Bounds on the magnetization curve of the mixed-spin (1/2, 1) Heisenberg antiferromagnet on the line graph of the hyperhoneycomb lattice, J = (1/2, 1)

Spins 1/2 (A sites) and 1 (B sites) sit on the infinite line graph of the hyperhoneycomb lattice (a site on each of its bonds, with two sites joined if those bonds meet). Its 3D cell has six sites (A1 to A4, B1, B2), and B2(0,−1,0) is B2 shifted by (0,−1,0) cells. Each cell's twelve bonds form two symmetry classes:
class 1, J₁ = 1/2: A1–B1, A1–B2, A2–B1, A2–B2(0,−1,0), A3–B1, A3–B2(1,0,−1), A4–B1, A4–B2(0,0,−1) (making a connected net)
class 2, J₂ = 1: A1–A2, A1–A2(0,1,0), A3–A4, A3–A4(1,0,0) (making chains)
H = Σ J Sᵢ·Sⱼ − h Σ Sᶻᵢ counts each bond once, with ħ = 1. Bound the ground-state energy per site e at every h ≥ 0, and the field h* at which all spins become polarized.

Decimal bounds and ranges are rounded outwards (lower ends down, upper ends up). Gaps come from the rounded bounds.

Let c₁, c₂ be the mean of ⟨S·S⟩ over each class, and m that of ⟨Sᶻ⟩, which by site letter is m = (2/3)m(A) + (1/3)m(B). Then e = (2/3)c₁ + (2/3)c₂ − hm. A piece with total spin T has Tᶻ ≤ T, so any rising line under its levels, plotted against T, is an operator inequality in Tᶻ. Averaged over the piece's symmetry copies, it holds for these means in any state. S₁, S₂, … are a piece's spins as listed, and a sum of spins shares its letter with its quantum number.

The bond A1–B1 has levels −1, 1/2 at T = 1/2, 3/2, so c₁ ≥ max[−1, (3/2)m(A) + (3/2)m(B) − 7/4].
The bond A1–A2 has levels −3/4, 1/4 at T = 0, 1, so c₂ ≥ max[−3/4, 2m(A) − 3/4].
(a) On the triangle {A1, A2, B1}, T = S₁+S₂+S₃ gives S₁·S₂ + S₁·S₃ + S₂·S₃ = (1/2)T(T+1) − 7/4. Its lowest level for each T is −7/4, −3/4, 5/4 at T = 0, 1, 2, and Tᶻ averages to 2m(A) + m(B). So
  2c₁ + c₂ ≥ max[−7/4, 2m(A) + m(B) − 7/4, 4m(A) + 2m(B) − 11/4].
(b) On the two-arm star {A1, A2, A2(0,1,0)}, K = S₂+S₃ and T = S₁+K give S₁·K = (1/2)T(T+1) − (1/2)K(K+1) − 3/8. Its lowest level for each T is −1, 1/2 at T = 1/2, 3/2, and Tᶻ averages to 3m(A). So
  2c₂ ≥ max[−1, (9/2)m(A) − 7/4].
(c) On the triangle {B1, A1, A2}, K = S₂+S₃ and T = S₁+K give S₁·K + 2S₂·S₃ = (1/2)T(T+1) + (1/2)K(K+1) − 5/2. Its lowest level for each T is −3/2, −3/2, 3/2 at T = 0, 1, 2, and Tᶻ averages to 2m(A) + m(B). So
  2c₁ + 2c₂ ≥ max[−3/2, 6m(A) + 3m(B) − 9/2].

Minimizing e under these, with c₁ ≤ 1/2, c₂ ≤ 1/4, |m(A)| ≤ 1/2 and |m(B)| ≤ 1, gives a broken line:
h | optimal c₁, c₂ | optimal m(A), m(B) | e ≥
0 to 1 | −1/4, −1/2 | 1/8, 1/2 | −1/2 − (1/4)h
1 to 2 | −1/8, −1/2 | 1/8, 3/4 | −5/12 − (1/3)h
2 to 3 | 1/8, −1/2 | 1/8, 1 | −1/4 − (5/12)h
above 3 | 1/2, 1/4 | 1/2, 1 | 1/2 − (2/3)h
As e is concave in h, and its slope is at least −2/3, only the corners need proof, each by a positive combination of the inequalities:
  h = 0: e = (2/3)(c₁ + c₂) ≥ −1/2
  h = 1: e = (1/3)(2c₁ + c₂ − 2m(A) − m(B)) + (1/3)c₂ ≥ −7/12 − 1/6 = −3/4
  h = 2: e = (1/3)(2c₁ + c₂ − 4m(A) − 2m(B)) + (1/3)c₂ ≥ −11/12 − 1/6 = −13/12
  h = 3: e = (1/3)(−m(B)) + (1/3)(c₂ − 2m(A)) + (1/3)(2c₁ + c₂ − 4m(A) − 2m(B)) ≥ −1/3 − 1/4 − 11/12 = −3/2

Trial states give upper bounds. In the cone state the spins have azimuth 0° at A1, 120° at A2, 0° at A3, 120° at A4, 240° at B1, 240° at B2 in every cell, and one polar angle θ. So e ≤ −(1/4) sin²θ + (1/2) cos²θ − (2/3)h cos θ, which is least at cos θ = (4/9)h, up to 1.
State 1 has A1 and A3 down and the rest up: c₁ = 0, c₂ = −1/4 and m = 1/3, so e ≤ −1/6 − (1/3)h.
State 2 has all spins up: c₁ = 1/2, c₂ = 1/4 and m = 2/3, so e ≤ 1/2 − (2/3)h.

The pieces are added one at a time below. Gaps are relative to 0.250, the size of the trial energy at h = 0. The last column is what the inequalities allow once e is at most the trial energy, before that is rounded.
h | e ≥ from bonds | with (a) | with (b) | with (c) | e ≤ | gap | m over its saturated value
0 | −1.167 | −0.834 | −0.750 | −0.500 | −0.250 (cone) | 100% | ≤ 0.63
0.5 | −1.250 | −0.834 | −0.750 | −0.625 | −0.333 (state 1) | 117% | ≤ 0.70
1 | −1.334 | −0.834 | −0.750 | −0.750 | −0.500 (state 1) | 100% | ≤ 0.75
1.5 | −1.417 | −1.000 | −0.917 | −0.917 | −0.666 (state 1) | 100% | 0.16 to 0.84
2 | −1.500 | −1.167 | −1.084 | −1.084 | −0.842 (cone) | 97% | 0.25 to 0.99
2.5 | −1.584 | −1.334 | −1.292 | −1.292 | −1.166 (state 2) | 50% | 0.41 to 1.00

Above h = 3 the lower bound equals the polarized state's energy, so h* ≤ 3. The cone is lower than that state up to h = 9/4. Small tilts εu, with u = 1, −1, 0, 0, 0, 0 on A1, A2, A3, A4, B1, B2, do better. As Σ(uᵢ − uⱼ)² is 4 and 8 by class, they change a cell's energy by ε²/2 times hΣSᵢuᵢ² − ΣJSᵢSⱼ(uᵢ − uⱼ)² = h − 3, which is negative for h < 3. So h* = 3 exactly.